Ground-state energy of a 3:2 mixture of point ions with Z = 1 and 3 in 2 dimensions

Classical point ions of the species P and Q, with charges Z = 1 and 3, fill a plane in the proportions 3:2. The pair energy is Z_i Z_j/r. A rigid background of charge density −1 neutralizes them, so a formula unit takes the area 9. Bound E₀, the infimum of the energy per formula unit P₃Q₂ over all periodic arrangements, with any cell.

Bounds are rounded outwards (lower ones down, upper ones up). Gaps and other differences come from the printed bounds.

Write 1/r = ∫ exp(−τr²) dτ/√(πτ). Each Gaussian is nonnegative and so is its transform, so it contributes at least the larger of 0 and ½[9π/τ − 21], from the mean density and ΣZ² = 21, before the background removes the first term. They cross at τ = (3/7)π. Integrating gives Onsager's smearing bound, E₀ ≥ −2 × 21 × √(3/7) ≥ −27.50.

Neutral crystals can coexist as thick slabs, and their energies add. The table gives Ewald energies per particle. It has the pure crystals and the best compounds tried (overall or for this composition), whose free parameters are tuned within a range.
formula | structure type | if unmixed | change | value, at most
P | triangular | – | – | −1.9605157
Q | triangular | – | – | −10.1871388
PQ | checkerboard | −6.0738273 | −0.013 | −6.0869881
PQ | alternating rows (b/a = 1.3) | −6.0738273 | −0.00028 | −6.0741072
PQ₂ | double rows (b/a = 3.83) | −7.4449311 | −0.0080 | −7.4529258
P₂Q | double rows (b/a = 2.7) | −4.7027234 | −0.019 | −4.7217848
P₂Q | centred honeycomb | −4.7027234 | −0.0097 | −4.7124467
P₄Q | squares in squares | −3.6058403 | −0.015 | −3.6208849
The lowest combination with the right composition is (1/2) Q + (3/2) P₂Q, with E ≤ −26.3416. Here P₂Q is c2mm with a = 1.923 and b/a = 2.703, P at (0, 0.295), Q at (0, 0).

More generally, replace each pair energy by a smooth h_ij(r) that is no larger. If the matrix of Fourier transforms ĥ_ij(k) is positive semidefinite, the sum of h over all pairs and self-pairs is a sum of squares over k, so keeping k = 0 alone gives E₀ ≥ [Σ n_i n_j ∫(h_ij − v_ij)/9 − Σ n_i h_ii(0)]/2, where n = 3, 2 and v_ij is the true pair energy. A semidefinite program takes h_ij as a Gaussian-smoothed pair energy plus a polynomial in r² times a Gaussian, and interval arithmetic verifies it. Its dual is the relaxed optimum, a set of neighbour shells (uncertified, and counted only above 0.02 neighbours) that no crystal need have. The table has the nearest shell of each kind of pair. Gaps are relative to the size of the upper bound.
method | P around P | Q around P | Q around Q | lower bound | gap | seconds (per Gaussian width)
Gaussians | – | – | – | −27.50 | 4.4% | –
degree 3 | 1.69 at 1.16 | 3.88 at 1.50 | 2.62 at 1.89 | −26.4138 | 0.27% | 0.8
degree 7 | 1.36 at 1.13 | 3.69 at 1.47 | 2.11 at 1.86 | −26.3740 | 0.12% | 0.97
degree 15 | 1.31 at 1.13 | 3.68 at 1.47 | 2 at 1.85 | −26.3698 | 0.11% | 2.0
degree 25 | 1.31 at 1.13 | 3.68 at 1.47 | 1.99 at 1.85 | −26.3697 | 0.11% | 3.6
So −26.3697 ≤ E₀ ≤ −26.3416. For comparison, Q has 6 Q around Q at 1.86; P₂Q has 2 P around P at 1.07, 2 Q around P at 1.44 and 2 Q around Q at 1.92.

Do the species mix? For one species with Z = 1 at density 1, the same method proves an energy ε of at least −1.9605158 per particle. By scaling, a fully separated state, whatever its crystals, has E ≥ Σ n Z^(3/2) ε ≥ −26.2559, and the pure crystals above give E ≤ −26.2558. The combination above is lower, so mixing saves between 0.0857 and 0.1139 per formula unit.